Bose–Hubbard model on the chain with third neighbours at fixed chemical potential: moment bootstrap

Each site of the infinite chain with third neighbours (short bonds join i to i + 1, and long bonds i to i + 3) holds any number of bosons, n = b†b. A site has 2 short bonds and 2 long bonds.
H = −Σ_short (b_i†b_j + h.c.) − ¼ Σ_long (b_i†b_j + h.c.) + 5 Σ n_i(n_i − 1) − 7 Σ n_i.
Bound e, the lowest energy per site over all particle numbers.

Bounds and proved ranges are rounded outwards (lower ends down, upper ends up). Gaps come from the rounded bounds.

For a first lower bound, dropping (b_i − b_j)†(b_i − b_j) ≥ 0 from every bond leaves 5n(n − 1) − (19/2)n on each site. For n = 0, 1, 2, … this convex function starts 0, −19/2, −9, 3/2, so e ≥ −19/2.

Trial states give the upper bounds −7.611 from a mean-field product with ⟨n⟩ = 1.28 and |⟨b⟩| = 0.88; −7.722 from a product of clusters of 4 sites; −7.757, −7.794, −7.804 and −7.805 from matrix-product states of bond dimension 2, 4, 8 and 12.

The bootstrap works with the moments of a large periodic lattice's ground state, which stays a ground state when averaged over the space group, complex conjugation and the global phase. Let 1 be a neighbour of site 0 across a short bond and 2 be a neighbour across a long bond, and average over the choices. Then
e = −7⟨n⟩ + 5⟨b†²b²⟩ − 2⟨b₀†b₁⟩ − ½⟨b₀†b₂⟩.
Minimizing this under constraints that the ground state obeys gives a lower bound. For any operators O, the matrix ⟨O†O′⟩ is positive (positivity), and ⟨[H, O]⟩ = 0 (stationarity). As no O can lower the energy, the matrix G(O, O′) = ½⟨O†[H, O′] + O′†[H, O]⟩ is positive too (stability). For example,
G(b, b) = 7⟨n⟩ − 10⟨b†²b²⟩ + 2⟨b₀†b₁⟩ + ½⟨b₀†b₂⟩
G(b†, b†) = −7 + 13⟨n⟩ + 10⟨b†²b²⟩ − 2⟨b₀†b₁⟩ − ½⟨b₀†b₂⟩
G(n, n) = 2⟨b₀†b₁⟩ + ½⟨b₀†b₂⟩
G(b², b²) = 4⟨b†²b²⟩ − 20⟨b†³b³⟩ + 4⟨b₀†²b₀b₁⟩ + ⟨b₀†²b₀b₂⟩
G(b†b², b†b²) = −3⟨b†²b²⟩ − 23⟨b†³b³⟩ − 10⟨b†⁴b⁴⟩ + 4⟨b₀†²b₀b₁⟩ + ⟨b₀†²b₀b₂⟩ + 2⟨b₀†³b₀²b₁⟩ + ½⟨b₀†³b₀²b₂⟩
G(b†², b†²) = −8 + 104⟨n⟩ + 116⟨b†²b²⟩ + 20⟨b†³b³⟩ − 8⟨b₀†b₁⟩ − 2⟨b₀†b₂⟩ − 4⟨b₀†²b₀b₁⟩ − ⟨b₀†²b₀b₂⟩
G(b, b†b²) = −3⟨b†²b²⟩ − 10⟨b†³b³⟩ + 2⟨b₀†²b₀b₁⟩ + ½⟨b₀†²b₀b₂⟩

The first rung is positivity for the operators 1, b₀², b₀³, and b, b† and n on site 0 and its 4 neighbours. Later rungs add stationarity and stability, which grow with the moments in use, and these groups of operators with their adjoints (not counting any that the first rung has):
hops (8 operators): b_i†b_j, n_j on bonds at site 0
far (48 operators): b within five steps
two-step (24 operators): b_i†b_k for two-step paths that contain site 0
cubics (42 operators): b_i, n_i b_i, n_i b_j, b_i†b_j² on the hops' bonds
pairs (17 operators): b_i², b_i b_j there
quartics (25 operators): b_i†²b_i², b_i†²b_i b_j, n_i n_j there
integers: ⟨O†(n₀ − m)(n₀ − m − 1)O′⟩ is positive, for m = 0…3 and O of degree 2 or less
Each dual certificate is checked in interval arithmetic. Its residual is controlled by a priori bounds ⟨b†ᵏbᵏ⟩ ≤ 2.0, 1.9, 1.1, 0.56, … for k = 1, 2, …, which follow from G(bᵏ, bᵏ) ≥ 0.

Each row keeps the earlier constraints. Where there was a choice, the first column shows the gap that each candidate would leave, and the best was taken. Gaps to −7.805 are relative to the size of the best trial state's hopping energy, which is 2.09.
gap if added | added | moments | largest matrix | e ≥ | gap | seconds (other candidates excluded)
– | first rung | 13 | 6 | −10.513 | 130% | 0.02
– | stationarity and stability | 21 | 6 | −10.513 | 130% | 0.02
hops 28%, far 130%, two-step 79%, cubics 40%, pairs 130%, quartics 72%, integers 81% | hops | 121 | 14 | −8.386 | 28% | 0.06
far 28%, two-step 22%, cubics 23%, pairs 25%, quartics 12%, integers 28% | quartics | 295 | 39 | −8.046 | 12% | 0.1
far 12%, two-step 7.9%, cubics 11%, pairs 12%, integers 11% | two-step | 643 | 63 | −7.971 | 7.9% | 0.6
far 7.8%, cubics 7.8%, pairs 7.9%, integers 7.3% | integers | 687 | 63 | −7.958 | 7.3% | 0.9
far 7.2%, cubics 6.8%, pairs 7.3% | cubics | 995 | 63 | −7.948 | 6.8% | 2
far 5.6%, pairs 6.7% | far | 1653 | 63 | −7.923 | 5.6% | 7
– | pairs | 1653 | 63 | −7.922 | 5.6% | 8
The last rung has 202 stationarity equations. Its gap is 21% without stability, 14% without quartics, 9.4% without hops, 7.1% without cubics, 7.0% without two-step, 6.7% without far, 6.5% without integers, 5.8% without stationarity and still 5.6% without pairs.

Some optimal moments of the first and last rungs follow. They are uncertified, and quantities at an optimum use their unrounded values. Extremizing a moment on the last rung, with the energy held below the best trial state's, proves a range for it. A dash marks a first-rung moment that isn't in e, or a range that wasn't calculated.
moment | first rung | last rung | proved range
⟨n⟩ | 1.45 | 1.28 | 1.14 to 1.43
⟨b†²b²⟩ | 0.65 | 0.64 | 0.35 to 0.93
⟨b₀†b₁⟩ | 1.45 | 0.88 | 0.65 to 1.04
⟨b₀†b₂⟩ | 1.450 | 0.753 | –
⟨n₀n₁⟩ | – | 1.566 | –
⟨b†³b³⟩ | – | 0.052 | –
At the last optimum, G(b, b†b²)² ≤ G(b, b) G(b†b², b†b²) reads 0.513² ≤ 4.72 × 0.993. The density is strictly between 1 and 2, which excludes a Mott insulator of integer filling. In all, −7.922 ≤ e ≤ −7.805. Fitted to the last rung's moments, the operator A ≈ b₀ + 2.17n₀b₀ − 0.86 Σ_short b_j − 0.23 Σ_long b_j + 0.19n₀ Σ_short b_j + 0.1n₀ Σ_long b_j − 0.64 Σ_short n_j b_j − 0.17 Σ_long n_j b_j has ⟨A†A⟩ = 0.013 before rounding, against 1.3 for its first term alone, so its square is a nearly tight constraint.

With stationarity, stability, hops, quartics and two-step added, at other chemical potentials:
coefficient of Σ n | e ≥ | trial state's e | ⟨n⟩
−2 | −2.70 | −2.49 | 0.71 to 1.03
−9/2 | −5.10 | −4.97 | 0.89 to 1.17
−19/2 | −11.64 | −11.38 | 1.37 to 1.79
−12 | −16.01 | −15.71 | 1.62 to 2.03